Two-electron density-matrix bounds for the thiocyanate ion (NCS⁻), (12e, 10o)

The model geometry is linear, with these bond lengths in Å: C–S 1.66; C–N 1.18. H is the Coulomb Hamiltonian of 12 electrons in the 10 natural orbitals of a ¹A₁ CASSCF/cc-pVDZ solution, with 9 inner orbitals (7 a₁, 1 b₁, 1 b₂) kept full. This finite model is defined by its integrals in double precision, and its lower bounds say nothing about the continuum.

Orbitals (C2v labels; main atomic weights):
1 (b₁), 2 (b₂): S 3pπ
3 (a₁): σ(C–N); N 2p 50%, C 2s 34%
4 (a₁): σ(C–S); S 3p 44%, C 2p 36%
5 (b₁), 6 (b₂): π(C–N); N 2p 59%, C 2p 38%
7 (b₁), 8 (b₂): π*(C–N); C 2p 52%, N 2p 40%
9 (a₁): σ*(C–S, C–N); C 2s 43%, S 3p 36%
10 (a₁): σ*(C–S, C–N); C 2p 39%, N 2p 17%, N 2s 17%

The determinant Φ with occupations |2222220000⟩ lies at −489.8923 hartree. E is H's lowest singlet eigenvalue, in millihartree (mEh) from there, and −E will be called the correlation energy. How closely does each positivity condition bound E, and what does it forbid?

Energy bounds are rounded outwards (lower ones down, upper ones up). The gaps and percentages that follow come from the printed numbers, and are rounded down where marked ≥.

⟨H⟩ is linear in the one- and two-electron density matrices (the moments), so its minimum under conditions that every state obeys is a lower bound, here certified in interval arithmetic. The minimizing moments are called the optimum. With annihilators a, occupations n = a†a and their total N, ⟨B†B⟩ ≥ 0 for any linear combination B of monomials aa (D), a†a† (Q) or a†a (G). For aaa (T1) or a†aa (T2), the three-electron terms cancel in ⟨B†B + BB†⟩ ≥ 0. The moments are spin-invariant, and obey the sum rules ⟨X(N − 12)⟩ = ⟨XS_z⟩ = 0 for X = 1 or a†a. So the 12 electrons form 21 singlet and 45 triplet pairs, and the 8 holes 10 and 18. The 755 distinct moments fill blocks of these sizes.
operators | A₁ | A₂ | B₁ | B₂
D, Q, spin 0 | 22 | 9 | 12 | 12
D, Q, spin 1 | 12 | 9 | 12 | 12
G, spin 0 | 34 | 18 | 24 | 24
G, spin 1 | 34 | 18 | 24 | 24
T1, spin 1/2 | 92 | 72 | 83 | 83
T1, spin 3/2 | 28 | 36 | 28 | 28
T2, spin 1/2 | 280 | 216 | 252 | 252
T2, spin 3/2 | 120 | 108 | 111 | 111

H couples Φ by V = 231 mEh to a function with occupations |2222111100⟩ that lies Δ = 1176 above it, so those two alone reach about Δ/2 − √(V² + Δ²/4) = −44. Full CI (3,588 ¹A₁ functions) gives a state Ψ with the leading weights |2222220000⟩ 0.917, |2222111100⟩ 0.017, |2222022000⟩ 0.013, |2222200200⟩ 0.013, |2212121010⟩ 0.0034, |2212210110⟩ 0.0034 and occupations 1.993, 1.993, 1.981, 1.974, 1.944, 1.944, 0.063, 0.063, 0.030, 0.016. Ψ proves E ≤ −147.316 and is numerically exact, so a lower bound's gap to that is its own slack. Among cheaper upper bounds, CISD (97 functions) gives −135.6, CISDT (473 functions) gives −137.4 and CISDTQ (1,435 functions) gives −146.91.

In the ladder, Pauli caps each spin orbital at one electron. An eigenvalue is the least value of a condition's mean square over B with coefficients of norm 1, and the last column has those below −10⁻⁵ of the next two conditions, at each optimum.
conditions | E ≥ | gap | gap over −E | seconds | eigenvalues
D | −11751 | 11603.684 | 7877% | 0.2 | Q −5.0, G −30
D+Pauli | −8682 | 8534.684 | 5793% | 0.3 | Q −1.0, G −10
DQ | −941 | 793.684 | 539% | 0.3 | G −1.6, T1 −0.33
DG | −179.4 | 32.084 | 22% | 0.4 | Q −0.056, T1 −0.050
DQG | −164.12 | 16.804 | 11% | 0.5 | T1 −0.0075, T2 −0.011
DQG+T1 | −156.69 | 9.374 | 6.4% | 1.2 | T2 −0.0050
DQG+T2 | −148.436 | 1.120 | 0.76% | 11 | –
DQG+T1+T2 | −148.436 | 1.120 | 0.76% | 13 | –

D alone lets orbital 3 [σ(C–N)] hold 5.25 electrons, and Pauli closes 26% of the D gap.

The D+Pauli optimum violates Q, for example on orbital 4 [σ(C–S)]. For B = a†₄↑a†₄↓, B†B = (1−n₄↑)(1−n₄↓) = 1 − n₄↑ − n₄↓ + n₄↑n₄↓ has the mean 0.006 in Ψ, but −0.955 in that optimum. In all, Q closes 91% of the D+Pauli gap. Imposing this inequality alone gives E ≥ −8614, or 0.9% of the gain from Q.

The DQ optimum violates G, for example on orbitals 5, 6 [π(C–N)]. For B = a†₅↑a₆↑, B†B = (1−n₅↑)n₆↑ = n₆↑ − n₅↑n₆↑ has the mean 0.024 in Ψ, but −0.095 in that optimum. In all, G closes 98% of the DQ gap. Imposing this inequality alone gives E ≥ −933, or 1.0% of the gain from G. All of G on these 2 orbitals gives E ≥ −932, or 1.2% of that gain.

The DG optimum violates Q, for example on orbitals 4 [σ(C–S)], 5 [π(C–N)] and 7 [π*(C–N)]. Take B₁ = a†₇↑a†₇↓, B₂ = a†₅↑a†₅↓ and B₃ = a†₄↑a†₄↓.
rounded mean of | Ψ | DG
B₁†B₁ = (1−n₇↑)(1−n₇↓) = 1 − n₇↑ − n₇↓ + n₇↑n₇↓ | 0.953 | 0.951
B₂†B₂ = (1−n₅↑)(1−n₅↓) = 1 − n₅↑ − n₅↓ + n₅↑n₅↓ | 0.015 | 0.016
B₃†B₃ = (1−n₄↑)(1−n₄↓) = 1 − n₄↑ − n₄↓ + n₄↑n₄↓ | 0.006 | 0.006
B₁†B₂ = a₇↓a₇↑a†₅↑a†₅↓ = a†₅↑a†₅↓a₇↓a₇↑ | −0.117 | −0.138
B₁†B₃ = a₇↓a₇↑a†₄↑a†₄↓ = a†₄↑a†₄↓a₇↓a₇↑ | −0.011 | −0.051
B₂†B₃ = a₅↓a₅↑a†₄↑a†₄↓ = a†₄↑a†₄↓a₅↓a₅↑ | 0.002 | −0.005
For B = B₁ + 4B₂ + 3B₃, the last column gives ⟨B†B⟩ = 0.951 + 16×0.016 + 9×0.006 − 8×0.138 − 6×0.051 − 24×0.005 = −0.269, against 0.293 in Ψ. In all, Q closes 48% of the DG gap. Imposing this 3×3 block alone gives E ≥ −179.2, or 1.3% of the gain from Q. All of Q on these 3 orbitals gives E ≥ −179.2, or 1.3% of that gain.

The DQG optimum violates T1, for example on orbitals 3 [σ(C–N)], 4 [σ(C–S)] and 9, 10 [σ*(C–S, C–N)]. Take B₁ = a₁₀↑a₉↓a₉↑, B₂ = a₁₀↑a₄↓a₄↑ and B₃ = a₁₀↑a₄↓a₃↑ (braces are anticommutators).
rounded mean of | Ψ | DQG
{B₁†, B₁} = n₉↑n₉↓n₁₀↑ + (1−n₉↑)(1−n₉↓)(1−n₁₀↑) = 1 − n₉↑ − n₉↓ − n₁₀↑ + n₉↑n₉↓ + n₉↑n₁₀↑ + n₉↓n₁₀↑ | 0.9695 | 0.9686
{B₂†, B₂} = n₄↑n₄↓n₁₀↑ + (1−n₄↑)(1−n₄↓)(1−n₁₀↑) | 0.0075 | 0.0060
{B₃†, B₃} = n₃↑n₄↓n₁₀↑ + (1−n₃↑)(1−n₄↓)(1−n₁₀↑) | 0.0041 | 0.0025
{B₁†, B₂} = [n₁₀↑ + (1−n₁₀↑)]a†₉↑a†₉↓a₄↓a₄↑ = a†₉↑a†₉↓a₄↓a₄↑ | −0.0571 | −0.0664
{B₁†, B₃} = [n₁₀↑ + (1−n₁₀↑)]a†₉↑a†₉↓a₄↓a₃↑ = a†₉↑a†₉↓a₄↓a₃↑ | 0.0112 | −0.0056
{B₂†, B₃} = [n₄↓n₁₀↑ − (1−n₄↓)(1−n₁₀↑)]a†₄↑a₃↑ = −(1 − n₄↓ − n₁₀↑)a†₄↑a₃↑ | −0.0036 | −0.0037
For B = B₁ + 9B₂ + 8B₃, the last column gives ⟨B†B + BB†⟩ = 0.9686 + 81×0.0060 + 64×0.0025 − 18×0.0664 − 16×0.0056 − 144×0.0037 = −0.2030, against 0.4724 in Ψ. In all, T1 closes 44% of the DQG gap. Imposing this 3×3 block alone gives E ≥ −163.97, or 2.0% of the gain from T1. All of T1 on these 4 orbitals gives E ≥ −162.99, or 15% of that gain.

The DQG optimum violates T2, for example on orbitals 3 [σ(C–N)], 4 [σ(C–S)] and 9, 10 [σ*(C–S, C–N)]. Take B₁ = a†₄↓a₁₀↑a₉↑, B₂ = a†₉↓a₁₀↑a₄↑ and B₃ = a†₉↓a₁₀↑a₃↑.
rounded mean of | Ψ | DQG
{B₁†, B₁} = (1−n₄↓)n₉↑n₁₀↑ + n₄↓(1−n₉↑)(1−n₁₀↑) = n₄↓ − n₄↓n₉↑ − n₄↓n₁₀↑ + n₉↑n₁₀↑ | 0.9710 | 0.9730
{B₂†, B₂} = n₄↑(1−n₉↓)n₁₀↑ + (1−n₄↑)n₉↓(1−n₁₀↑) | 0.0067 | 0.0048
{B₃†, B₃} = n₃↑(1−n₉↓)n₁₀↑ + (1−n₃↑)n₉↓(1−n₁₀↑) | 0.0054 | 0.0043
{B₁†, B₂} = −[n₁₀↑ + (1−n₁₀↑)]a†₉↑a†₉↓a₄↓a₄↑ = −a†₉↑a†₉↓a₄↓a₄↑ | 0.0571 | 0.0664
{B₁†, B₃} = −[n₁₀↑ + (1−n₁₀↑)]a†₉↑a†₉↓a₄↓a₃↑ = −a†₉↑a†₉↓a₄↓a₃↑ | −0.0112 | 0.0056
{B₂†, B₃} = [(1−n₉↓)n₁₀↑ − n₉↓(1−n₁₀↑)]a†₄↑a₃↑ = −(n₉↓ − n₁₀↑)a†₄↑a₃↑ | −0.0036 | −0.0038
For B = B₁ − 10B₂ − 6B₃, the last column gives ⟨B†B + BB†⟩ = 0.9730 + 100×0.0048 + 36×0.0043 − 20×0.0664 − 12×0.0056 − 120×0.0038 = −0.2434, against 0.3958 in Ψ. In all, T2 closes 93% of the DQG gap. Imposing this 3×3 block alone gives E ≥ −163.91, or 1.3% of the gain from T2. All of T2 on these 4 orbitals gives E ≥ −162.63, or 9.5% of that gain.

The DQG+T1 optimum violates T2, for example on orbitals 1 [S 3pπ], 3 [σ(C–N)], 5, 6 [π(C–N)] and 7 [π*(C–N)]. Take B₁ = a†₆↓a₆↑a₅↑, B₂ = a†₇↓a₇↑a₅↑, B₃ = a†₃↓a₅↑a₃↑ and B₄ = a†₁↓a₅↑a₁↑.
rounded mean of | Ψ | DQG+T1
{B₁†, B₁} = n₅↑n₆↑(1−n₆↓) + (1−n₅↑)(1−n₆↑)n₆↓ = n₆↓ + n₅↑n₆↑ − n₅↑n₆↓ − n₆↑n₆↓ | 0.00893 | 0.00904
{B₂†, B₂} = n₅↑n₇↑(1−n₇↓) + (1−n₅↑)(1−n₇↑)n₇↓ | 0.00549 | 0.00523
{B₃†, B₃} = n₃↑(1−n₃↓)n₅↑ + (1−n₃↑)n₃↓(1−n₅↑) | 0.00500 | 0.00381
{B₄†, B₄} = n₁↑(1−n₁↓)n₅↑ + (1−n₁↑)n₁↓(1−n₅↑) | 0.00261 | 0.00277
{B₁†, B₂} = [n₅↑ + (1−n₅↑)]a†₆↑a†₇↓a₇↑a₆↓ = a†₆↑a†₇↓a₇↑a₆↓ | 0.00259 | 0.00389
{B₁†, B₃} = −[n₅↑ + (1−n₅↑)]a†₃↓a†₆↑a₆↓a₃↑ = −a†₃↓a†₆↑a₆↓a₃↑ | 0.00200 | 0.00283
{B₁†, B₄} = −[n₅↑ + (1−n₅↑)]a†₁↓a†₆↑a₆↓a₁↑ = −a†₁↓a†₆↑a₆↓a₁↑ | −0.00001 | 0.00109
{B₂†, B₃} = −[n₅↑ + (1−n₅↑)]a†₃↓a†₇↑a₇↓a₃↑ = −a†₃↓a†₇↑a₇↓a₃↑ | −0.00092 | −0.00140
{B₂†, B₄} = −[n₅↑ + (1−n₅↑)]a†₁↓a†₇↑a₇↓a₁↑ = −a†₁↓a†₇↑a₇↓a₁↑ | 0.00255 | 0.00279
{B₃†, B₄} = [n₅↑ + (1−n₅↑)]a†₁↓a†₃↑a₃↓a₁↑ = a†₁↓a†₃↑a₃↓a₁↑ | −0.00005 | 0.00031
For B = B₁ − 2B₂ − 2B₃ + 2B₄, the last column gives ⟨B†B + BB†⟩ = 0.00904 + 4×0.00523 + 4×0.00381 + 4×0.00277 − 4×0.00389 − 4×0.00283 + 4×0.00109 − 8×0.00140 − 8×0.00279 − 8×0.00031 = −0.00224, against 0.01557 in Ψ. In all, T2 closes 88% of the DQG+T1 gap. Imposing this 4×4 block alone gains next to nothing. All of T2 on these 5 orbitals gains next to nothing.

The optima's moments, here and above, are uncertified. In this selection, n with no arrow counts both spins, and S is an orbital's spin.
rounded mean of | Ψ | DQG+T1+T2 | DQG+T1 | DQG | DQ
n₁, n₂ | 1.993 | 1.992 | 1.988 | 1.988 | 1.856
n₃ | 1.981 | 1.981 | 1.979 | 1.976 | 1.741
n₄ | 1.974 | 1.973 | 1.973 | 1.969 | 1.762
n₅, n₆ | 1.944 | 1.942 | 1.938 | 1.936 | 1.694
n₇, n₈ | 0.063 | 0.065 | 0.070 | 0.074 | 0.372
n₉ | 0.030 | 0.031 | 0.038 | 0.038 | 0.390
n₁₀ | 0.016 | 0.017 | 0.018 | 0.020 | 0.262
a†₇↑a†₇↓a₅↓a₅↑ | −0.117 | −0.118 | −0.123 | −0.122 | −0.370
a†₉↑a†₉↓a₄↓a₄↑ | −0.057 | −0.058 | −0.060 | −0.066 | −0.110
a†₁₀↑a†₁₀↓a₄↓a₄↑ | −0.030 | −0.030 | −0.036 | −0.048 | −0.117
S₅·S₇ | −0.015 | −0.015 | −0.015 | −0.015 | −0.002
S₇·S₈ | −0.006 | −0.007 | −0.007 | −0.007 | 0.065

So −148.436 ≤ E ≤ −147.316. CISD provably holds at least 135.6/164.12 ≥ 82.6% of the correlation energy by DQG, and 135.6/148.436 ≥ 91.3% by DQG+T1+T2.